Anticommuting sets for a compass model in a field on a star with three arms

Each site has a spin ½ with Pauli matrices X, Y, Z, and a string is a product of these. Enclose the lowest eigenvalue E₀ of
  (a) H = −2X₁X₂ − 2Z₁Z₃ − 2Y₁Y₄ − X₁ − X₂ − 2X₃ − 2X₄ − Z₁ − Z₂ − 2Z₃ − 2Z₄
  (b) H = −2Z₁Z₂ − 2Y₁Y₃ − 2X₁X₄ − 2X₁ − 2X₂ − 2X₃ − 2X₄ − Z₁ − Z₂ − Z₃ − Z₄

Bounds are rounded outwards (lower ones down, upper ones up). Percentages come from the rounded numbers as printed.

(a) Giving each term its own lowest eigenvalue, E₀ ≥ −18. These terms anticommute:
  X₁X₂ with Z₁Z₃, Y₁Y₄, Z₁, Z₂
  Z₁Z₃ with Y₁Y₄, X₁, X₃
  Y₁Y₄ with X₁, X₄, Z₁, Z₄
  X₁ with Z₁
  X₂ with Z₂
  X₃ with Z₃
  X₄ with Z₄
A sum Σ aP of mutually anticommuting strings squares to Σ a², so it is at least −√(Σ a²). Splitting the terms into such groups,
  −X₁ − Z₁ ≥ −√(1 + 1) = −√2
  −X₂ − Z₂ ≥ −√(1 + 1) = −√2
  −2X₁X₂ − 2Z₁Z₃ ≥ −√(4 + 4) = −2√2
  −2X₃ − 2Z₃ ≥ −√(4 + 4) = −2√2
  −2X₄ − 2Z₄ − 2Y₁Y₄ ≥ −√(4 + 4 + 4) = −2√3
and E₀ ≥ −6√2 − 2√3 ≥ −11.9494.

Putting a = ⟨P⟩ gives Σ⟨P⟩² ≤ 1 on any such set. These inequalities can be added with weights, even where the sets overlap. The weighted sets
  1 × {X₂, Z₂}
  2 × {X₃, Z₃}
  2 × {X₁X₂, Z₁Z₃, Y₁Y₄}
  1 × {Y₁Y₄, X₁, Z₁}
  2 × {Y₁Y₄, X₄, Z₄}
add up to 2⟨X₁X₂⟩² + 2⟨Z₁Z₃⟩² + 5⟨Y₁Y₄⟩² + ⟨X₁⟩² + ⟨X₂⟩² + 2⟨X₃⟩² + 2⟨X₄⟩² + ⟨Z₁⟩² + ⟨Z₂⟩² + 2⟨Z₃⟩² + 2⟨Z₄⟩² ≤ 8. By Cauchy–Schwarz, with each squared coupling divided by its coefficient in that sum,
  ⟨H⟩² ≤ 8·(4/2 + 4/2 + 4/5 + 1 + 1 + 4/2 + 4/2 + 1 + 1 + 4/2 + 4/2) = 672/5,
so E₀ ≥ −11.5932.

For an upper bound, take these blocks side by side (unnormalized, with Z = 1 on ↑):
  7|↑↑↑⟩ + 3|↑↑↓⟩ + 4|↑↓↑⟩ + 2|↑↓↓⟩ + 3|↓↑↑⟩ + 3|↓↓↑⟩ on sites 1, 2 and 4, with ⟨X₁⟩ = ⟨X₁X₂⟩ = 11/16, ⟨Z₁⟩ = 5/8, ⟨X₂⟩ = 43/48, ⟨Z₂⟩ = 19/48, ⟨X₄⟩ = 29/48, ⟨Z₄⟩ = 35/48, ⟨Y₁Y₄⟩ = 5/16
  4|↑⟩ + |↓⟩ on site 3, with ⟨X₃⟩ = 8/17, ⟨Z₃⟩ = 15/17
A term's mean is the product of its parts' means in the blocks. This gives ⟨H⟩ = −2·(11/16) − 2·(5/8)·(15/17) − 2·(5/16) − 11/16 − 43/48 − 2·(8/17) − 2·(29/48) − 5/8 − 19/48 − 2·(15/17) − 2·(35/48) = −9041/816 ≤ −11.0796.

Hence −11.5932 ≤ E₀ ≤ −11.0796, a gap of 4.6% of the trial energy's depth below the spectrum's mean (at 0). Numerically (uncertified) E₀ ≈ −11.1991, so the lower bound has 77% of the slack. In the numerical ground state the sets have Σ⟨P⟩² ≈ 0.98, 0.98, 0.88, 0.96, 1.00. Equality in the bound would need, among other things, ⟨X₃⟩ ≈ 0.69, ⟨Z₂⟩ ≈ 0.69 and ⟨Z₁Z₃⟩ ≈ 0.69, where that state has 0.55, 0.45 and 0.60.

(b) Term by term, E₀ ≥ −18. These terms anticommute:
  Z₁Z₂ with Y₁Y₃, X₁X₄, X₁, X₂
  Y₁Y₃ with X₁X₄, X₁, X₃, Z₁, Z₃
  X₁X₄ with Z₁, Z₄
  X₁ with Z₁
  X₂ with Z₂
  X₃ with Z₃
  X₄ with Z₄
Grouping the terms,
  −2X₁ − Z₁ ≥ −√(4 + 1) = −√5
  −2X₂ − Z₂ ≥ −√(4 + 1) = −√5
  −2Z₁Z₂ − 2Y₁Y₃ − 2X₁X₄ ≥ −√(4 + 4 + 4) = −2√3
  −2X₃ − Z₃ ≥ −√(4 + 1) = −√5
  −2X₄ − Z₄ ≥ −√(4 + 1) = −√5
and E₀ ≥ −2√3 − 4√5 ≥ −12.4084.

The weighted sets
  3 × {X₂, Z₂}
  1 × {Z₁Z₂, X₂}
  4 × {Z₁Z₂, Y₁Y₃, X₁}
  4 × {Y₁Y₃, X₃, Z₃}
  1 × {Z₁Z₂, Y₁Y₃, X₁X₄}
  3 × {Y₁Y₃, X₁X₄, Z₁}
  4 × {X₄, Z₄}
add up to 6⟨Z₁Z₂⟩² + 12⟨Y₁Y₃⟩² + 4⟨X₁X₄⟩² + 4⟨X₁⟩² + 4⟨X₂⟩² + 4⟨X₃⟩² + 4⟨X₄⟩² + 3⟨Z₁⟩² + 3⟨Z₂⟩² + 4⟨Z₃⟩² + 4⟨Z₄⟩² ≤ 20. By Cauchy–Schwarz,
  ⟨H⟩² ≤ 20·(4/6 + 4/12 + 4/4 + 4/4 + 4/4 + 4/4 + 4/4 + 1/3 + 1/3 + 1/4 + 1/4) = 430/3,
so E₀ ≥ −11.9722.

For an upper bound, take these blocks side by side:
  6|↑↑↑⟩ + 4|↑↑↓⟩ + 2|↑↓↑⟩ + 2|↑↓↓⟩ + 4|↓↑↑⟩ + |↓↑↓⟩ + 3|↓↓↑⟩ + |↓↓↓⟩ on sites 1, 2 and 3, with ⟨X₁⟩ = 24/29, ⟨Z₁⟩ = 11/29, ⟨X₂⟩ = 22/29, ⟨Z₂⟩ = 17/29, ⟨X₃⟩ = 70/87, ⟨Z₃⟩ = 43/87, ⟨Y₁Y₃⟩ = 28/87, ⟨Z₁Z₂⟩ = 37/87
  4|↑⟩ + 3|↓⟩ on site 4, with ⟨X₄⟩ = 24/25, ⟨Z₄⟩ = 7/25
This gives ⟨H⟩ = −2·(37/87) − 2·(28/87) − 2·(24/29)·(24/25) − 2·(24/29) − 2·(22/29) − 2·(70/87) − 2·(24/25) − 11/29 − 17/29 − 43/87 − 7/25 ≤ −11.5245.

Hence −11.9722 ≤ E₀ ≤ −11.5245, a gap of 3.9% of the trial energy's depth below the spectrum's mean (at 0). Numerically E₀ ≈ −11.5867, so the lower bound has 86% of the slack. In the ground state the sets have Σ⟨P⟩² ≈ 0.95, 0.76, 0.94, 1.00, 0.90, 0.92, 1.00. Equality in the bound would need, among other things, ⟨Z₁Z₂⟩ ≈ 0.56, ⟨X₂⟩ ≈ 0.84 and ⟨Z₄⟩ ≈ 0.42, where that state has 0.43, 0.76 and 0.28.